Saturation field of competing exchange on the square-hexagon-dodecagon lattice, J = (−1, 0.4, 0.6)

Spins 1/2 sit on the infinite square-hexagon-dodecagon lattice (4.6.12). Its 2D cell has twelve sites (A1 to A12), and A10(−1,1) is A10 shifted by (−1,1) cells. Each cell's 18 bonds form three symmetry classes:
class 1, J₁ = −1: A1–A4, A2–A3, A5–A6, A7–A9, A8–A11, A10–A12 (making dimers)
class 2, J₂ = 0.4: A1–A2, A3–A4, A5–A11, A6–A8, A7–A10, A9–A12 (making dimers)
class 3, J₃ = 0.6: A1–A5, A2–A10(−1,1), A3–A8(0,1), A4–A9, A6–A7, A11–A12(−1,0) (making dimers)
H = Σ J Sᵢ·Sⱼ − h Σ Sᶻᵢ counts each bond once, with ħ = 1. Bound h*, the least h at which the fully polarized state is a ground state.

Bounds are rounded outwards (lower ones down, upper ones up), and a tiny safety margin can shift even round values. Gaps come from the printed bounds.

Let p₁, p₂, p₃ average the singlet projector Π = 1/4 − S·S by class, and n average ν = 1/2 − Sᶻ. A cell's energy exceeds the polarized state's by 6p₁ − 2.4 p₂ − 3.6 p₃ + 12hn. Since 0 ≤ Πᵢⱼ ≤ νᵢ + νⱼ, and the antiferromagnetic couplings sum to 1 at A1, h* ≤ 1.

Give a magnon, or one flipped spin, the amplitudes u = 1, −1, 1, −1, −4, −5, 5, 4, 4, −4, 5, −5 on A1, A2, A3, A4, A5, A6, A7, A8, A9, A10, A11, A12, changing sign with each step along the second axis. A bond's Π is then (Δu)²/2, and by class Σ(Δu)² is 4 × 1² + 2 × 2² = 12, 2 × 2² + 4 × 9² = 332 and 4 × 5² + 2 × 10² = 300. So h* ≥ (−12 + 0.4 × 332 + 0.6 × 300)/(2 × 168) = 94/105 > 0.895.

This optimized state lies below the polarized one for h under its entry, by interval arithmetic.
state | h* ≥
one magnon, with Bloch phases (120°, −120°) per cell | 0.899
A search for compact bound states of two, three or four magnons found none that beats one magnon.

Spread the coefficients of 6p₁ − 2.4 p₂ − 3.6 p₃ + 12hn over a cluster to make an operator W, perhaps with added terms whose weights cancel over equivalent places. If W ≥ 0, then summing its symmetry copies shows that no state lies below the polarized one, so h* ≤ h. Here are two of 24 clusters tried with tuned weights, each the best trade-off of bound and simplicity in its size range:
I, a class-3 bond with two of its four neighbours and two further sites: A1, A5, A2, A11, A3, A8
II, a class-1 bond with two of its four neighbours and four further sites: A1, A4, A5, A9, A6, A7, A11, A12
The table has the best h at which a search by Newton's method certified each, to 0.001, with the number of free weights in brackets.
cluster | sites | equal weights | tuned weights | added pair terms | added three-site terms | gap relative to 0.899 | seconds
I | 6 | 2.138 | 1.001 (2) | none free | none free | 11% | 1
II | 8 | 0.998 | 0.901 (5) | 0.901 (15) | 0.901 (41) | 0.22% | 0.7

At h = 0.91, number the sites of II from 1 to 8 and share out these weights evenly:
Π, class 1, total 6: 2 over 1–2; 4 over 3–5, 4–6
Π, class 2, total −2.4: −2.4 over 3–7, 4–8
Π, class 3, total −3.6: −2.4 over 1–3, 2–4; −1.2 over 5–6
ν, total 10.92: 2 over 1, 2; 4.52 over 3, 4; 2 over 5, 6; 2.4 over 7, 8
With 1 to 6 flipped spins, W's lowest levels are 0.013, 0.11, 0.42, 1.1, 1.9, 4.4, and no other sector of flipped spins goes below the least of them. Interval Cholesky factorization proves W ≥ 0.013 outside the polarized state, where it vanishes, so h* ≤ 0.91. The table's 0.901 comes from a separate certificate at that h, with the weights tuned to seven decimals.

The best upper bound is the table's entry for II with tuned weights, whose certificate isn't printed. So 0.899 ≤ h* ≤ 0.901. The two sides are only 0.002 apart.